Weighted Anderson clusters for the spin-½ Heisenberg dimerized J₁–J₂ chain

Each cell n ∈ ℤ has spins aₙ and bₙ of length ½ (ħ = 1), and

H = Σₙ [aₙ·bₙ − bₙ·aₙ₊₁ + 0.5 (aₙ·aₙ₊₁ + bₙ·bₙ₊₁)].

Bound the ground-state energy per cell, e, by sharing each coupling among its copies in a finite cluster, equally and then optimally.

Gaps and percentage ranges come from the printed, rounded bounds, and the ranges are rounded outwards (lower ends down, upper ends up).

If the translates of K add up to H, then e is at least K's lowest level. All bounds are verified and rounded outwards. On the consecutive sites a₁, b₁, a₂, b₂ (written a₁…b₂), equal shares give

K = (1/2) (a₁·b₁ + a₂·b₂ + a₁·a₂ + b₁·b₂) − b₁·a₂.

For total spin 0, with a₁ + b₁ of length 0 or 1, the matrix is [[−3/4, −√3/2], [−√3/2, 1/4]]. The sectors of K begin at −1.25 for total spin 0 (2 multiplets), −0.75 for 1 (3) and 0.25 for 2 (1). So e ≥ −1.25.

On a₁…a₃, equal shares give

K = (1/2) (a₁·b₁ + a₂·b₂ + b₁·b₂) − (1/2) (b₁·a₂ + b₂·a₃) + (1/4) (a₁·a₂ + a₂·a₃).

The sectors of K begin at −1.1332 for total spin ½ (5 multiplets), −0.639 for 3/2 (4) and 0.25 for 5/2 (1). So e ≥ −1.134.

The lowest multiplet has ⟨a₁·b₁⟩ = −0.55 and ⟨a₂·b₂⟩ = −0.49; ⟨b₁·a₂⟩ = 0.237 and ⟨b₂·a₃⟩ = 0.222; ⟨a₁·a₂⟩ = −0.375 and ⟨a₂·a₃⟩ = −0.355. To first order, moving part of a positive coupling to a copy with a higher mean, or of a negative coupling to a copy with a lower mean, raises the level, though the joint optimum need not follow this for every copy. Optimizing and rounding gives

K = 0.205 a₁·b₁ + 0.795 a₂·b₂ + 0.78 b₁·a₂ − 1.78 b₂·a₃ + 0.405 a₁·a₂ + 0.095 a₂·a₃ + 0.5 b₁·b₂.

The sectors of K begin at −1.112 for total spin ½, −1.1133 for 3/2 and 0.25 for 5/2. So e ≥ −1.114. This cluster's −1.113 in the table below uses the shares before rounding.

Matrix-product states of bond dimension χ give e ≤ −0.935 (χ = 2), −1.0462 (χ = 4), −1.0524 (χ = 8) and −1.0527 (χ = 16 to 48). For 14 of the 22 clusters tried, picked by their results, the table has the lower bound with equal shares, that level's total spin, and the bound with optimized shares. A gap is the distance to −1.0527 as a fraction of |e| ≈ 1.0527.

cluster | spins | states | equal shares | total spin | gap | optimized | gap | time
a₁…b₂ | 4 | 16 | −1.25 | 0 | 19% | −1.25 | 19% | 0.01 s
a₁…a₃ | 5 | 32 | −1.134 | ½ | 7.7% | −1.113 | 5.7% | 0.04 s
b₁…a₄ | 6 | 64 | −1.082 | 1 | 2.8% | −1.079 | 2.5% | 0.04 s
a₁…a₄ | 7 | 128 | −1.100 | ½ | 4.5% | −1.076 | 2.2% | 0.06 s
a₁…b₄ | 8 | 256 | −1.120 | 0 | 6.4% | −1.075 | 2.1% | 0.2 s
a₁…a₅ | 9 | 512 | −1.087 | ½ | 3.3% | −1.064 | 1.1% | 0.3 s
b₁…a₆ | 10 | 1024 | −1.065 | 1 | 1.2% | −1.0586 | 0.56% | 0.6 s
a₁…a₆ | 11 | 2048 | −1.080 | ½ | 2.6% | −1.0580 | 0.50% | 1 s
b₁…b₆ | 11 | 2048 | −1.080 | ½ | 2.6% | −1.0580 | 0.50% | 1 s
a₁…b₆ | 12 | 4096 | −1.094 | 0 | 3.9% | −1.0578 | 0.48% | 7 s
b₁…a₇ | 12 | 4096 | −1.066 | 0 | 1.3% | −1.0579 | 0.49% | 8 s
a₁…a₇ | 13 | 8192 | −1.075 | ½ | 2.1% | −1.0558 | 0.29% | 9 s
b₁…b₇ | 13 | 8192 | −1.075 | ½ | 2.1% | −1.0558 | 0.29% | 12 s
b₁…a₈ | 14 | 16384 | −1.0597 | 1 | 0.66% | −1.0546 (unconverged) | 0.18% | 17 s

So −1.0546 ≤ e ≤ −1.0527. The lower bound comes from the row b₁…a₈, by a separate certificate that is not printed. Optimized, b₁…a₆ already beats the −1.0597 of 14 spins with equal shares. On b₁…b₆ optimizing gains 0.0220. With the rest kept equal, reweighting aₙ·bₙ alone recovers 53% of the unrounded gain; bₙ·aₙ₊₁ alone, 3%; aₙ·aₙ₊₁ and bₙ·bₙ₊₁ alone, 12% (separate gains need not add up).

On b₁…b₇, the rounded shares below, listed from left to right, prove e ≥ −1.0559. This cluster's −1.0558 in the table above uses the shares before rounding. At the optimum, some state of the lowest level gives all copies of a term one mean. The means are uncertified.

term | copies' means at equal shares | new shares | common mean at the optimum | trial state
aₙ·bₙ | −0.52, −0.52, −0.53, −0.54, −0.53, −0.62 | 0.07, 0.23, 0.31, 0.27, 0.12, 0 | −0.546 | −0.552
bₙ·aₙ₊₁ | 0.23, 0.22, 0.22, 0.22, 0.21, 0.22 | −0.11, −0.17, −0.21, −0.29, −0.09, −0.13 | 0.215 | 0.212
aₙ·aₙ₊₁ | −0.32, −0.29, −0.30, −0.30, −0.32 | 0.08, 0.15, 0.15, 0.11, 0.01 | −0.295 | −0.289
bₙ·bₙ₊₁ | −0.36, −0.29, −0.30, −0.30, −0.29, −0.34 | 0.01, 0.07, 0.14, 0.13, 0.12, 0.03 | −0.295 | −0.289

The classical energy is −0.75, so fluctuations deepen it by 40.3 to 40.7%. Linear spin-wave theory gives −0.9845, above [−1.0546, −1.0527].

With coupling J on aₙ·aₙ₊₁ and bₙ·bₙ₊₁, the cluster a₁…a₃ has these rounded best shares. The upper bounds use χ ≤ 16.

J | equal-share bound | shares of aₙ·bₙ | bₙ·aₙ₊₁ | aₙ·aₙ₊₁ | e ≥ | e ≤
0.25 | −0.964 | 0.15, 0.85 | 0, −1 | 0.25, 0 | −0.951 | −0.921
0.75 | −1.345 | 0.33, 0.67 | 1.05, −2.05 | 0.43, 0.32 | −1.321 | −1.207
1 | −1.586 | 0.5, 0.5 | 1, −2 | 0.5, 0.5 | −1.571 | −1.378
1.5 | −2.120 | 0.5, 0.5 | 0.25, −1.25 | 0.75, 0.75 | −2.113 | −1.748